Boundary terms in a cluster bound for the spinless t–V model on the strained honeycomb lattice at n = 1/2

Spinless fermions move on an infinite two-dimensional lattice with sites A and B in each cell. Each cell's bonds, with the far end's cell offset in brackets, are of two types:
  α (zigzag chains): B–A(1,0), B–A(0,1), with t = 1, V = 3
  β (between chains): A–B, with t = 0.7, V = 2.1
Each site has three bonds.

  H = Σ_bonds [−t T_ij + V q_i q_j],

with T_ij = c†_i c_j + h.c. and q_i = n_i − ½. There are n = 1/2 fermions per site, or 1 per cell, and e is the ground-state energy per site.

Take the cluster B01 A02 B02 B10 A11 B11 A12 A21, with sites numbered 1 to 8 in that order. Sites are named by position, so B10 is site B of cell (1,0). Which equalities between the means of equivalent operators raise its lower bound on e most, starting from equal weights?

Bounds are rounded outwards (lower ones down, upper ones up). Gaps and percentages come from the printed numbers.

Averaging a ground state over the lattice's symmetries keeps its energy and gives equivalent terms equal means. All sites are equivalent. So if a cluster operator h has the same total coefficient, for each type of term, as one cell of H, then 2e = ⟨h⟩, which is at least the lowest level λ of h over all sectors of particle number. Particle–hole symmetry makes a chemical potential unnecessary. A cluster's means refer to the lowest state of h, or to a mixture if there are several. The cluster has the bonds α 12 15 37 45 67 68, β 23 56. Equal weights give
  h = −(1/3)(T_12 + T_15 + T_37 + T_45 + T_67 + T_68) − 0.35(T_23 + T_56) + (q_1 q_2 + q_1 q_5 + q_3 q_7 + q_4 q_5 + q_6 q_7 + q_6 q_8) + 1.05(q_2 q_3 + q_5 q_6),
and e ≥ −1.3946. The largest sector has 70 states. Some of the means that should agree are (uncertified)
  T_12 0.676, T_15 0.324, T_45 0.694;
  q_1 q_2 −0.208, q_1 q_5 −0.139, q_4 q_5 −0.218;
  T_23 0.419, T_56 0.264;
  q_2 q_3 −0.151, q_5 q_6 −0.126.

Upper bounds come from trial states. Uncorrelated sites, filled at random, have energy 0. A Hartree–Fock state (densities that differ by up to 0.85 on equivalent sites) gives e ≤ −1.2322. Separate strips holding 8/9 of the bonds, in matrix-product states of bond dimension 20, give e ≤ −1.2178. A gap is the distance from a lower bound to −1.2322, relative to the energy 1.2322 gained over the uncorrelated sites.

If operators F and G are equivalent in the lattice, a multiple of F − G may be added to h, and the best one forces ⟨F⟩ = ⟨G⟩. Below, operators are averaged over the permutations generated by (1 7)(2 3)(4 8)(5 6). For the five types of operator whose means disagree most, among simple ones on up to three orbitals, imposing just the most violated relation gives
  T_45 − T_15, with mean 0.370: e ≥ −1.3705;
  T_23 − T_56, with mean 0.155: e ≥ −1.3910;
  q_1 q_5 − q_4 q_5, with mean 0.079: e ≥ −1.3663;
  T_17 − T_48, with mean 0.075: e ≥ −1.3938;
  q_5 T_16 − q_2 T_13, with mean 0.058: e ≥ −1.3843.
Each step below makes such trials and keeps the best, reoptimizing all coefficients. An arrow is a translation, and ~ another symmetry.
step | F | G | their sites | ⟨F⟩, ⟨G⟩ before | both after | lower bound | its rise as a share of the starting gap
1 | q_1 q_5 | q_4 q_5 | B01 A11 ~ B10 A11 | −0.139, −0.218 | −0.179 | −1.3663 | 17%
2 | T_17 | T_48 | B01 A12 → B10 A21 | −0.197, −0.545 | −0.209 | −1.3550 | 7.0%
3 | T_23 | T_56 | A02 B02 → A11 B11 | 0.546, 0.291 | 0.394 | −1.3455 | 5.8%
4 | q_4 q_5 | q_1 q_2 | B10 A11 → B01 A02 | −0.174, −0.203 | −0.190 | −1.3317 | 8.5%
5 | q_1 q_7 | q_4 q_8 | B01 A12 → B10 A21 | −0.137, −0.188 | −0.148 | −1.3234 | 5.1%
6 | q_1 q_4 | q_2 q_5 | B01 B10 ~ A02 A11 | 0.153, 0.133 | 0.136 | −1.3153 | 5.0%
7 | q_5 q_6 | q_2 q_3 | A11 B11 → A02 B02 | −0.138, −0.181 | −0.151 | −1.3099 | 3.3%
8 | T_12 | T_15 | B01 A02 ~ B01 A11 | 0.513, 0.476 | 0.496 | −1.3067 | 2.0%
9 | q_2 T_14 | q_4 T_25 | A02 B01 B10 ~ B10 A02 A11 | 0.097, 0.091 | 0.092 | −1.3059 | 0.5%
10 | q_1 T_25 | q_5 T_14 | B01 A02 A11 ~ A11 B01 B10 | −0.091, −0.094 | −0.092 | −1.3055 | 0.2%

At step 4 the largest mismatch, 0.103 between T_12 and T_15, would have gained 0.0031, against 0.0138 for the one kept. Steps 2, 5, 6, 9 and 10 bring in operators that h did not contain. Rounded to three decimals, the final certificate adds to h
  1.021(q_1 q_5 − q_4 q_5) − 0.035(T_17 − T_48) + 0.322(T_23 − T_56) + 2.784(q_4 q_5 − q_1 q_2) + 0.561(q_1 q_7 − q_4 q_8) + 1.702(q_1 q_4 − q_2 q_5) + 0.925(q_5 q_6 − q_2 q_3) + 0.329(T_12 − T_15) + 0.698(q_2 T_14 − q_4 T_25) + 0.416(q_1 T_25 − q_5 T_14).
With 0, 1, 2, … fermions the lowest levels are about 2.02, −1.10, −2.42, −2.592, −2.611, −2.592, −2.42, −1.10, 2.02. The proved minimum gives e ≥ −2.6109/2 ≥ −1.3055.

Optimizing the weights of H's terms imposes 6 relations and gives −1.3169. Whole families add to that:
family | more relations | lower bound | share of that gap closed
+ q_i q_j | 4 | −1.3066 | 12%
+ q_k T_ij | 12 | −1.3145 | 2.8%
+ T_ij | 1 | −1.3157 | 1.4%
+ the families on up to two orbitals together | 5 | −1.3065 | 12%
+ the families on up to three orbitals together | 17 | −1.3055 | 13%
The single families' largest mismatches at the optimized weights are q_1 q_4 0.156 against q_2 q_5 0.134; q_4 T_58 0.062 against q_1 T_57 0.049; T_17 −0.174 against T_48 −0.259.
The last row took 0.1 s from a warm start, and the ten chosen relations reach 100% of its gain over their starting point.

The gap 0.0733 of the best bound splits among the terms of H by the difference of their uncertified means:
term | coefficient per site | mean in the bound | in the best trial state | part of the gap
T_ij on α bonds | −1 | 0.492 | 0.341 | 0.151
q_i q_j on α bonds | 3 | −0.187 | −0.208 | −0.063
T_ij on β bonds | −0.35 | 0.284 | 0.199 | 0.030
q_i q_j on β bonds | 1.05 | −0.146 | −0.189 | −0.045

Result: −1.3055 ≤ e ≤ −1.2322, a gap of 5.9%. The lower bound comes from step 10, as worked above.